Ground state of a quantum graph with one independent loop and three Dirichlet ends

The wires are AB, BC, BE, CD, CF, EK, FG, GH, GI, HJ, HK, EO, FO, KO of length 1. On each, the Hamiltonian is −d²/dx². At an end marked O, ψ = 0. At the vertices A to K, ψ is continuous and its outgoing slopes add up to zero. Bound the lowest level λ₁.

Bounds are rounded outwards (lower ones down, upper ones up), and the tabulated energies are rounded up. Gaps come from the printed bounds.

The total length is 14, and cutting AB, CD, GI or HJ would isolate a part from O, so rearrangement onto an interval with one free end gives λ₁ ≥ π²/784 ≥ 0.0125.

The torsion function w solves −w″ = 1. Its vertex values, named after the vertices, obey Σ(own − neighbour's)/ℓ = Σℓ/2, summed over a vertex's wires, of lengths ℓ:

2A − 2B = 1
−2A + 6B − 2C − 2E = 3
−2B + 6C − 2D − 2F = 3
−2C + 2D = 1
−2B + 6E − 2K = 3
−2C + 6F − 2G = 3
−2F + 6G − 2H − 2I = 3
−2G + 6H − 2J − 2K = 3
−2G + 2I = 1
−2H + 2J = 1
−2E − 2H + 6K = 3

So (A, B, C, D, E, F, G, H, I, J, K) = (40, 37, 39, 42, 23, 29, 39, 37, 42, 40, 23)/6.

wire | ℓ | w, with x from the first end | maximum | ∫w | ∫w²
AB | 1 | 20/3 − x²/2 | 20/3 at A | 13/2 | 42.27
BC | 1 | 37/6 + 5x/6 − x²/2 | 6.514 at x = 5/6 | 77/12 | 41.18
BE | 1 | 37/6 − 11x/6 − x²/2 | 37/6 at B | 61/12 | 26.30
CD | 1 | 13/2 + x − x²/2 | 7 at D | 41/6 | 46.72
CF | 1 | 13/2 − 7x/6 − x²/2 | 13/2 at C | 23/4 | 33.30
EK | 1 | 23/6 + x/2 − x²/2 | 95/24 at x = 1/2 | 47/12 | 15.34
FG | 1 | 29/6 + 13x/6 − x²/2 | 13/2 at G | 23/4 | 33.30
GH | 1 | 13/2 + x/6 − x²/2 | 6.514 at x = 1/6 | 77/12 | 41.18
GI | 1 | 13/2 + x − x²/2 | 7 at I | 41/6 | 46.72
HJ | 1 | 37/6 + x − x²/2 | 20/3 at J | 13/2 | 42.27
HK | 1 | 37/6 − 11x/6 − x²/2 | 37/6 at H | 61/12 | 26.30
EO | 1 | 23/6 − 10x/3 − x²/2 | 23/6 at E | 2 | 5.23
FO | 1 | 29/6 − 13x/3 − x²/2 | 29/6 at F | 5/2 | 8.20
KO | 1 | 23/6 − 10x/3 − x²/2 | 23/6 at K | 2 | 5.23

For a positive function, the least value of −w″/w is a lower bound (Barta), so λ₁ ≥ 1/max w ≥ 0.1428. As a trial state, w gives λ₁ ≤ ∫w/∫w² ≈ 71.58/413.5, at most 0.1732.

A bound on λ₂ comes from the trace of the Green function. Between vertices it is the inverse R of the conductance matrix, and 30R has the lower triangle

A: 62
B: 32 32
C: 21 21 33
D: 21 21 33 63
E: 13 13 9 9 17
F: 10 10 15 15 5 20
G: 9 9 12 12 6 15 33
H: 8 8 9 9 7 10 21 32
I: 9 9 12 12 6 15 33 21 63
J: 8 8 9 9 7 10 21 32 21 62
K: 7 7 6 6 8 5 9 13 9 13 17

Setting ψ = 0 at all vertices lowers no level, and reduces Σ1/λₙ by T = Σℓ(Rᵤᵤ + Rᵤᵥ + Rᵥᵥ)/3 = (126 + 86 + 62 + 129 + 68 + 42 + 68 + 86 + 129 + 126 + 62 + 17 + 20 + 17)/90 = 173/15. It leaves the lowest levels π² and π². So 1/λ₁ ≤ T + 1/π², or λ₁ ≥ 0.08595, and 1/λ₂ ≤ T + 2/π² − 1/0.1732, or λ₂ ≥ 0.167. That fails to clear 0.1732.

Grounding one more vertex (ψ = 0 there) gives a lowest level of at most λ₂. The new torsion function peaks at 187/31 for A, 5.266 for B, 4.894 for C, 17/3 for D, 96/17 for E, 17/4 for F, 4.894 for G, 5.266 for H, 17/3 for I, 187/31 for J and 96/17 for K. With F grounded it has A = 17/4, B = 15/4, C = 23/8, D = 27/8, E = 21/8, G = 23/8, H = 15/4, I = 27/8, J = 17/4, K = 21/8 and peaks at A and at J, so Barta gives λ₂ ≥ 0.235.

The energy of w is 71.58/413.5 ≈ 0.1731, and its variance is 14/413.5 − 0.1731² ≈ 0.00389. Temple's bound is 0.1731 − 0.00389/(0.235 − 0.1731), so λ₁ ≥ 0.1102, no better than Barta's 0.1428. Each further step solves −v″ = w and replaces w by v. The table gives its energy and variance, and Temple's bound both with λ₂ ≥ 0.235 and with λ₂ ≥ 0.41, which an exact count of levels proves.

step | upper | variance | lower, with 0.235 | with 0.41 | smaller gap/upper | time so far
1 | 0.17311 | 0.00389 | 0.1102 | 0.1566 | 9.5% | <1 ms
2 | 0.1717784 | 2.26×10⁻⁵ | 0.171420 | 0.171683 | 0.056% | 2 ms
3 | 0.171756772 | 5.232×10⁻⁷ | 0.1717484 | 0.1717545 | 0.0013% | 4 ms
4 | 0.17175611416 | 1.815×10⁻⁸ | 0.171755827 | 0.171756037 | 4.5×10⁻⁵% | 6 ms